The transverse-field Ising model on an 11-site fragment of the simple cubic lattice, at Γ = 1.5

With Pauli matrices on 11 sites, H = C − Γ Σ Xᵢ and C = Σ J ZᵢZⱼ over 16 bonds:
J = 2 on 1–2, 2–3
J = 1 on 4–5, 4–10, 5–6, 6–11, 7–8, 7–10, 8–9, 9–11
J = −1 on 1–4, 1–7, 2–5, 2–8, 3–6, 3–9
Bound the lowest energy E₀.

Bounds are rounded outwards (lower ones down, upper ones up), and the values g(b) are rounded down before they are summed. Errors come from the printed bounds.

C is least, −18, in 2 configurations, such as {1,3,4,6,7,9} down. So −18 − 11×1.5 = −34.5 ≤ E₀ ≤ −18. Give each site half of its bonds' energy, of size at most ½Σ|J|. Xᵢ anticommutes with that, so E₀ ≥ −2×√(1.5² + 1²) − 6×√(1.5² + 1.5²) − 2×√(1.5² + 2²) − √(1.5² + 3²) ≥ −24.688.

No off-diagonal element is positive, so E₀ ≥ min Hψ/ψ over configurations, for any ψ > 0 (Barta). Take ψ = r^(C/2) with r = 0.758. If flipping site i raises C by 2bᵢ, then Hψ/ψ = Σ g(bᵢ) with g(b) = −b/2 − 1.5×0.758ᵇ, which is at least −3.285 at b = 6, −2.496 at 4, −2.154 at 3, −1.862 at 2, −1.637 at 1, −1.5 at 0, −1.479 at −1, −1.611 at −2, −1.945 at −3, −2.544 at −4, −4.909 at −6. The worst configuration at each value of C:
C | configurations | down spins of the worst | Hψ/ψ
−18 | 2 | {1,3,4,6,7,9} | g(6) + 2g(4) + 6g(3) + 2g(2) ≥ −24.925
−14 | 4 | {2,5,8,10} | g(6) + 2g(4) + 4g(3) + g(2) + 2g(1) + g(−2) ≥ −23.64
−12 | 20 | {1,3,4,6,7} | g(6) + g(4) + 4g(3) + 2g(2) + g(1) + g(0) + g(−3) ≥ −23.203
−10 | 30 | {1,4,6,7,9} | g(4) + 4g(3) + 3g(2) + 2g(1) + g(−4) ≥ −22.516
−8 | 72 | {2,5,10} | 3g(4) + 2g(3) + g(2) + 2g(1) + g(−1) + g(−2) + g(−3) ≥ −21.967
−6 | 154 | {1,2,3,4,6,7,9} | 4g(3) + 2g(2) + 2g(1) + 2g(0) + g(−6) ≥ −23.523
−4 | 236 | {1,4,5,6,7,9} | g(4) + 2g(3) + 2g(2) + 2g(1) + g(0) + g(−1) + g(−3) + g(−4) ≥ −21.27
−2 | 322 | {5,8,10} | 2g(3) + g(2) + 4g(1) + 2g(0) + g(−2) + g(−6) ≥ −22.238
0 | 368 | {1,2,3,4,6,7} | 3g(3) + g(2) + g(1) + 2g(0) + g(−1) + g(−2) + g(−3) + g(−6) ≥ −22.905
2 | 322 | {1,2,3,6,9,10} | 2g(3) + 2g(2) + g(0) + 4g(−1) + g(−4) + g(−6) ≥ −22.901
4 | 236 | {4,5,6,7,9} | g(3) + 2g(2) + 2g(1) + 2g(−1) + g(−3) + 3g(−4) ≥ −21.687
6 | 154 | {1,2,3,4,7} | 2g(3) + g(2) + g(0) + 2g(−1) + g(−2) + 2g(−3) + g(−4) + g(−6) ≥ −23.582
8 | 72 | {1,2,3,6,10} | g(3) + g(2) + g(0) + 3g(−1) + g(−2) + 2g(−3) + g(−4) + g(−6) ≥ −22.907
10 | 30 | {4…9} | 2g(2) + 4g(−1) + 2g(−3) + 2g(−4) + g(−6) ≥ −23.527
12 | 20 | {1,2,3,4} | g(3) + g(0) + g(−1) + 2g(−2) + 4g(−3) + g(−4) + g(−6) ≥ −23.588
14 | 4 | {1,2,3,10} | g(2) + 2g(−1) + g(−2) + 4g(−3) + 2g(−4) + g(−6) ≥ −24.208
18 | 2 | {1,2,3} | 2g(−2) + 6g(−3) + 2g(−4) + g(−6) ≥ −24.889
So Barta's bound is E₀ ≥ −24.925.

The eigenvector certifies −22.21430 ≤ E₀ ≤ −22.21429. It has mean X ≈ 0.53, and weight ≈ 0.43 on the 2 minima of C. Optimized Barta and Rayleigh bounds, with sizes counted after symmetry, and errors from that upper end relative to the 4.21429 that it gains below −18:
  log ψ ∝ C (1 parameter): −24.914 (64%) and −21.598 (15%)
  a weight per bond (5 parameters): −24.510 (54%) and −21.638 (14%)
  + ZᵢZⱼ at distance 2 (13 parameters): −22.846 (15%) and −22.054 (3.8%)
  + all ZᵢZⱼ (20 parameters): −22.665 (11%) and −22.122 (2.2%)
  + any function of each bᵢ (26 parameters, 0.1 s): −22.440 (5.4%) and −22.172 (1.0%)
Minimizing ⟨H⟩ subject only to ⟨O†O⟩ ≥ 0 needs no enumeration. It gives −22.679 (11%; 65 moments) with O spanned by 1 and single Paulis, −22.679 (11%; 127 moments) with bond ZZ too and −22.280 (1.6%; 741 moments, 0.4 s) with all bond strings.

The two simple lower bounds at other fields, each retuned:
Γ | anticommutation ≥ | r | Barta ≥ | E₀ ≤
0.25 | −18.23 | 0.53 | −18.41 | −18.11
1 | −21.28 | 0.695 | −21.56 | −19.84
3 | −37.91 | 0.8547 | −38.00 | −35.05
10 | −111.61 | 0.9515 | −111.62 | −110.55